Random isotopes in a harmonic kagome lattice: the zero-point energy

Atoms of mass 1 on the infinite kagome lattice (corner-sharing triangles) have one displacement x each. A site has 4 neighbours. A bond costs ½K(x_i − x_j)², with K = 1, and each site has a tether 2x². Independently, with probability 1/3, each atom has its mass multiplied by 9.
Bound the quantum ground-state energy per atom, e, with ħ = 1.

Bounds and ranges, including those in percent, are rounded outwards (lower ends down, upper ends up). Gaps and other percentages come from the printed bounds.

Let ξ = 1 or 1/9 be the factor on an atom's inverse mass, so that ξ_k = ⟨ξᵏ⟩ = 19/27, 163/243, 1459/2187, 13123/19683, 118099/177147. With D the force-constant matrix in mass-weighted coordinates, e = ½ tr √D per atom. This is 1.401983 to 1.401984 if every ξ = 1, and 0.467327 to 0.467328 if every ξ = 1/9. It is jointly concave in the ξ's and, as a trace norm, jointly convex in their square roots. By Jensen's inequality, the uniform crystal with ξ = 19/27 gives e ≤ 1.1761, and that with ξ = 49/81 = ⟨√ξ⟩² gives e ≥ 1.0904. The latter is also the energy of two pure domains, up to rounding.

At most μ₀ = 1 mode per atom can have ω > 0. The moments μ_k = tr Dᵏ per atom are sums over closed walks on the atoms. Staying has the weight 8/m, and stepping along a bond −K/m. Using one atom j times brings a factor ξ_j:
μ₁ = 8ξ₁ = 152/27
μ₂ = 64ξ₂ + 4ξ₁² = 32740/729
μ₃ = 512ξ₃ + 96ξ₁ξ₂ − 4ξ₁³ = 7587572/19683
μ₄ = 4096ξ₄ + 1024ξ₁ξ₃ + 516ξ₂² − 104ξ₁²ξ₂ ≈ 3409.227
μ₅ = 32768ξ₅ + 10240ξ₁ξ₄ + 10400ξ₂ξ₃ − 800ξ₁²ξ₃ − 820ξ₁ξ₂² − 40ξ₁³ξ₂ ≈ 30770.51

Now 2e sums ω over the modes, and μ_k sums ω²ᵏ. By Hölder's inequality, e ≤ ½√(μ₀μ₁) ≤ 1.1864 and e ≥ ½√(μ₁³/μ₂) ≥ 0.9965. Polynomials that are nonnegative for ω ≥ 0 and have no odd power beyond ω, summed over the modes, do better:
(ω − 1)²(ω − 3)²(ω² + 8ω + 19) = ω⁶ − 23ω⁴ + 235ω² − 384ω + 171 ≥ 0, so 768e ≤ 171μ₀ + 235μ₁ − 23μ₂ + μ₃, or e ≤ 1.1023.
ω(ω − 2)²(ω − 3)²(31ω³ + 310ω² + 1111ω + 1500) = 31ω⁸ − 842ω⁶ + 8623ω⁴ − 50004ω² + 54000ω ≥ 0, so 108000e ≥ 50004μ₁ − 8623μ₂ + 842μ₃ − 31μ₄, or e ≥ 1.0475.

Such polynomials with n double roots need the moments up to μ_2n, and the best roots are Gauss nodes. The moments are exact, from an expansion in the fluctuations of ξ with the listed number of terms.
n | μ_2n/μ_(2n−1) | terms | e ≥ | e ≤ | gap/upper bound | seconds from n − 1 to n
2 | 8.84 | 188 | 1.048 | 1.101 | 4.8% | 0.004
3 | 9.17 | 1037 | 1.0841 | 1.0920 | 0.72% | 0.007
4 | 9.37 | 5273 | 1.09041 | 1.09154 | 0.10% | 0.02
5 | 9.50 | 25925 | 1.09088 | 1.09146 | 0.053% | 0.09
6 | 9.59 | 124684 | 1.091191 | 1.091397 | 0.019% | 0.5
8 | 9.70 | 2717827 | 1.091381 | 1.091390 | 0.00082% | 12
In all, 1.091381 ≤ e ≤ 1.091390.

The random mixture lies 0.087% to 0.088% above two pure domains, so zero-point motion strictly favours demixing. At other probabilities, with n = 7:
probability | μ₁ | μ₂ | e ≥ | e ≤ | excess over domains
0.1 | 328/45 | 61.000 | 1.308894 | 1.308911 | 0.028% to 0.031%
0.25 | 56/9 | 4100/81 | 1.169106 | 1.169132 | 0.067% to 0.070%
0.5 | 40/9 | 908/27 | 0.935694 | 0.935728 | 0.111% to 0.115%
0.75 | 8/3 | 460/27 | 0.701724 | 0.701789 | 0.104% to 0.114%
0.9 | 1.6 | 1636/225 | 0.561117 | 0.561173 | 0.05% to 0.07%